Moment hierarchy for a compass–Heisenberg-type model on the trellis lattice, K = (1, 1, 1), J = −0.2

Spins 1/2 with Pauli matrices σ = (X, Y, Z) sit on the infinite trellis lattice (3³.4²). Its 2D cell has two sites (A1, A2), and A1(1,0) is A1 shifted by (1,0) cells. Each cell's five bonds form three symmetry classes:
class 1, K₁ = 1: x-bonds A1–A1(1,0), A2–A2(1,0) (making chains)
class 2, K₂ = 1: y-bonds A1–A2, A1–A2(1,0) (making chains)
class 3, K₃ = 1: z-bond A1–A2(0,1) (making dimers)
H = Σ K σᵞᵢσᵞⱼ + J Σ σᵢ·σⱼ counts each bond once, with J = −0.2. Here γ is the bond's own axis. Bound the ground-state energy per site, e.

Bounds and proved ranges are rounded outwards (lower ends down, upper ends up). Gaps and percentages come from the printed numbers.

Let k₁, k₂, k₃ be the means of ⟨σᵞσᵞ⟩ over each class and c₁, c₂, c₃ those of ⟨σ·σ⟩ over each class. Then e = k₁ + k₂ + 0.5 k₃ − 0.2 c₁ − 0.2 c₂ − 0.1 c₃. One bond is diagonal in Bell states, with levels −0.4, −1.2, 0.8, 0.8. Term by term, e ≥ −(5/2) × 1.2 = −3.0000.

Any state bounds e from above. These repeat a unit along the given cell vectors, perhaps with commuting or disjoint gates on top, so that interval arithmetic can evaluate them on the infinite lattice.
optimized unit | repeated by | e ≤
four unentangled spins | (1,0) (1,−2) | −1.1 + 10⁻⁶
four spins with 10 commuting gates exp(−iθSᶻSᶻ), one a bond, in local axes | (1,0) (1,−2) | −1.2754
one 16-site cluster | (4,0) (1,−2) | −1.2485
one 16-site cluster joined by two 4-site and two 2-site gates | (4,0) (2,−2) | −1.3042

The matrix ⟨P†Q⟩ over any list of operators is positive semidefinite in every state. A ground state averaged over symmetries keeps its energy, so entries can be equated under translations and 4 point operations, and many vanish or coincide by spin symmetries and time reversal. Optimizing over the remaining entries, or moments, is a semidefinite program, whose dual certificate is verified in interval arithmetic. The list is centred on A1, with 1 included, and reach is the sum of an operator's sites' distances from the centre, in bonds. For example, with A1, A1(1,0), A2, A2(0,1) as sites 0 to 3, the matrix's real part includes
P \ Q | X₀ | X₁ | X₂ | iZ₀Y₂ | iZ₀Y₃
X₀ | 1 | k₁ | ⟨X₀X₂⟩ | k₂ | ⟨Y₀Y₃⟩
X₁ | k₁ | 1 | ⟨X₁X₂⟩ | 0 | 0
X₂ | ⟨X₀X₂⟩ | ⟨X₁X₂⟩ | 1 | −⟨Z₀Z₂⟩ | 0
iZ₀Y₂ | k₂ | 0 | −⟨Z₀Z₂⟩ | 1 | ⟨Y₂Y₃⟩
iZ₀Y₃ | ⟨Y₀Y₃⟩ | 0 | 0 | ⟨Y₂Y₃⟩ | 1

rung | operators added (how many) | moments | e ≥ | relative gap to −1.3042 | seconds
1 | X, Y, Z to reach 1 (18); H's own bond strings to reach 1 (15) | 21 | −1.4785 | 13% | <0.1
2 | X, Y, Z to reach 2 (48); H's own bond strings to reach 2 (24) | 108 | −1.4784 | 13% | <0.1
3 | other Pauli strings on bonds to reach 2 (48) | 153 | −1.4063 | 7.8% | <0.1
4 | products of spins two steps apart to reach 2 (153) | 894 | −1.3834 | 6.1% | 0.5
5 | three-spin products to reach 2 (270) | 894 | −1.3691 | 5.0% | 0.5
6 | X, Y, Z to reach 3 (93); H's own bond strings to reach 4 (84); other Pauli strings on bonds to reach 5 (312); products of spins two steps apart to reach 3 (261) | 6813 | −1.3416 | 2.9% | 67
Three-spin products live on connected triples.

Starting from rung 5's −1.3691, each group of operators is either dropped or extended by one shell, and the extensions' gains were used to choose rung 6:
operators | e ≥ if dropped | next reach (how many) | moments | e ≥ if extended
X, Y, Z | −1.3691 | 3 (93) | 2250 | −1.3590
H's own bond strings | −1.3691 | 3 (66) | 1509 | −1.3635
other Pauli strings on bonds | −1.3691 | 3 (132) | 1710 | −1.3534
products of spins two steps apart | −1.3843 | 3 (261) | 1842 | −1.3615
three-spin products | −1.3834 | not run | – | –
Dropping products of spins two steps apart costs most, 0.0152 or 23% of that rung's gap. Of the extensions that were run, that of other Pauli strings on bonds gains most, 0.0157 or 24% of that rung's gap. Adding other Pauli strings on bonds gained 0.0721 at first, but none of that is lost by dropping them now.

Rung 6 raises the −3.0000 found by hand to −1.3416, with a separate certificate that isn't printed. So −1.3416 ≤ e ≤ −1.3042, which is 0.2042 to 0.2416 below the unentangled state's −1.1. Diagonalizing 16 sites with periods (4,0) (1,−2) gives an uncertified −1.3361. Minimizing and maximizing a mean under rung 5 and e ≤ −1.3042 bounds it too.
symmetry-averaged mean | rung 6, uncertified | best trial state | proved range
k₁ | −0.328 | −0.235 | −0.678 to −0.124
k₂ | −0.726 | −0.808 | −0.914 to −0.347
k₃ | −0.310 | −0.249 | not run
c₁ | 0.738 | 0.847 | not run
c₂ | −0.431 | −0.582 | not run
c₃ | 0.720 | 0.840 | −0.331 to 0.992

At other values of J, rung 5 and a state with commuting gates, its repeating unit and angles chosen afresh for each row, give these bounds, beside some of the rung's uncertified means:
J | e ≥ | e ≤ | relative gap | c₁ | c₂ | c₃
−0.8 | −2.0488 | −1.9618 | 4.4% | 0.87 | 0.60 | −0.02
−0.6 | −1.7719 | −1.6692 | 6.2% | 0.84 | 0.38 | 0.14
−0.4 | −1.5394 | −1.4444 | 6.6% | 0.80 | −0.01 | 0.45
0 | −1.3032 | −1.1763 | 11% | 0.18 | −0.55 | −0.33
0.2 | −1.6406 | −1.5359 | 6.8% | −0.84 | −0.45 | −1.73
0.6 | −2.5973 | −2.3351 | 11% | −1.21 | −0.44 | −1.72